Free energy of the hard-core lattice gas on the triangular lattice

The infinite triangular lattice has a site at each integer (x,y). Bonds join sites that differ by (1,0), (0,1) or (1,−1). Each site holds n = 0 or 1 particles. The Boltzmann weight has a factor (1 − nᵢnⱼ) for each bond and (3/2)^nᵢ for each site. Z sums these weights on a box of N sites with free boundaries. Bound p = lim (ln Z)/N, which is −βf per site.

Bounds are rounded outwards (lower ones down, upper ones up). Gaps and percentages come from the printed numbers.

Label sublattices by x − y mod 3, and give the states 0, 1 independent probabilities (1, 0) on sublattice 0 and sublattice 1; (2/5, 3/5) on sublattice 2, which breaks no exclusion. By Gibbs–Bogoliubov, p is at least any state's entropy plus its mean log weight, here 0.22434 + (1/5) ln(3/2), so p ≥ 0.3054.

Order the sites by y, then x, and write the weight as a product of one factor W per site, which depends on that site and on a few earlier ones, its shield. Summing over the last site turns its W into a number R(shield), and so on backwards, so each site multiplies Z by between min R and max R. Moving a positive factor from some sites in one W to their translates in another leaves p unchanged, and can make R more even. Site 0 is the origin, and its shield is the first k of 1, 2, … = (−1,0), (1,−1), (0,−1), (2,−1), (3,−1), (−2,0), (4,−1), (−3,0), (5,−1), (−4,0), (6,−1), (−5,0), (7,−1), (−6,0). States that break an exclusion within the shield cannot occur, and are left out.

With nothing moved, only the sites that interact with site 0 matter.
With the exclusion already obeyed on 1–3 and 2–3, W = (1 − n₀n₁)(1 − n₀n₂)(1 − n₀n₃) · (3/2)^n₀, so R(000) = 1 + 3/2 = 5/2, and otherwise R = 1.
Hence 1 ≤ e^p ≤ 5/2, and 0.000 ≤ p ≤ 0.917.

At k = 3, move factors from 1 to 0; 2 to 0 and 3 to 0.
With the exclusion already obeyed on 1–3 and 2–3, W = (1 − n₀n₁)(1 − n₀n₂)(1 − n₀n₃) · (3/2)^n₀ · (4/5)^(2n₀ − n₁ − n₂) · (5/8)^(n₀ − n₃), so R(000) = R(001) = 1 + 3/5 = 8/5, R(010) = R(100) = 5/4, R(110) = 25/16.
Hence 5/4 ≤ e^p ≤ 8/5, and 0.223 ≤ p ≤ 0.471.

At k = 4, move factors from 1 to 0; 2 to 0; 4 to 0; 3 to 0 and 1,2 to 0,4.
With the exclusion already obeyed on 1–3, 2–3 and 2–4, W = (1 − n₀n₁)(1 − n₀n₂)(1 − n₀n₃) · (3/2)^n₀ · (9/14)^(2n₀ − n₁ − n₃) · (11/16)^(n₀ − n₀n₄ + n₁n₂ − n₂) · (15/14)^(n₀ − n₄), so R(0000) = 1 + 0.457 = 1.457, R(0001) = 0.933 + 0.620 = 1.553, R(0010) = R(1000) = R(1100) = 1.556, R(0011) = R(1001) = 1.452, R(0100) = 1.455.
Hence, rounding outwards, 1.451 ≤ e^p ≤ 1.556, and 0.372 ≤ p ≤ 0.443.

Next, arbitrary moved factors are optimized for each side separately, the lower one by a local search. The upper bound is then the Markov entropy decomposition, which replaces the entropy per site by that of a site given its shield. Gaps are relative to Δ ≈ 0.402, the midpoint of the best bounds.
k | shield states | p ≥ | p ≤ | gap/Δ | time
3 | 5 | 0.386 | 0.465 | 20% | 0.1 s
4 | 8 | 0.386 | 0.413 | 6.7% | 0.1 s
5 | 13 | 0.386 | 0.413 | 6.7% | 0.1 s
6 | 21 | 0.4003 | 0.4064 | 1.5% | 0.1 s
8 | 55 | 0.4017 | 0.4030 | 0.32% | 0.1 s
10 | 144 | 0.40216 | 0.40258 | 0.10% | 0.2 s
12 | 377 | 0.40240 | 0.40253 | 0.032% | 0.3 s
14 | 987 | 0.402431 | 0.402463 | 0.0080% | 1 s

Adding (−2,0) at k = 6 divides the gap by 4.4, while adding (3,−1) at k = 5 doesn't change it to the digits shown. The Bethe approximation, 0.4300, lies 6.9% of Δ above the best upper bound. At k = 12, the upper bound is 0.917 with nothing moved, 0.4650 with one-site factors, 0.40400 with pairs, 0.40254 with triples and 0.40253 with four-site factors, as with all factors.

The local distribution that attains the k = 14 upper bound has, uncertified, ⟨nᵢ⟩ = 0.179, against 0.200 in the product state. With the weight (3/2)^(nᵢ) changed to w^(nᵢ), the bounds on p are these.
w | product state ≥ | k = 12 ≥ | k = 12 ≤
8/7 | 0.253 | 0.355281 | 0.355338
5/4 | 0.270 | 0.370485 | 0.370558
4/3 | 0.282 | 0.381634 | 0.381721
3/2 | 0.305 | 0.40240 | 0.40253
5/3 | 0.326 | 0.42144 | 0.42160
2 | 0.366 | 0.45537 | 0.45564
3 | 0.462 | 0.53521 | 0.53597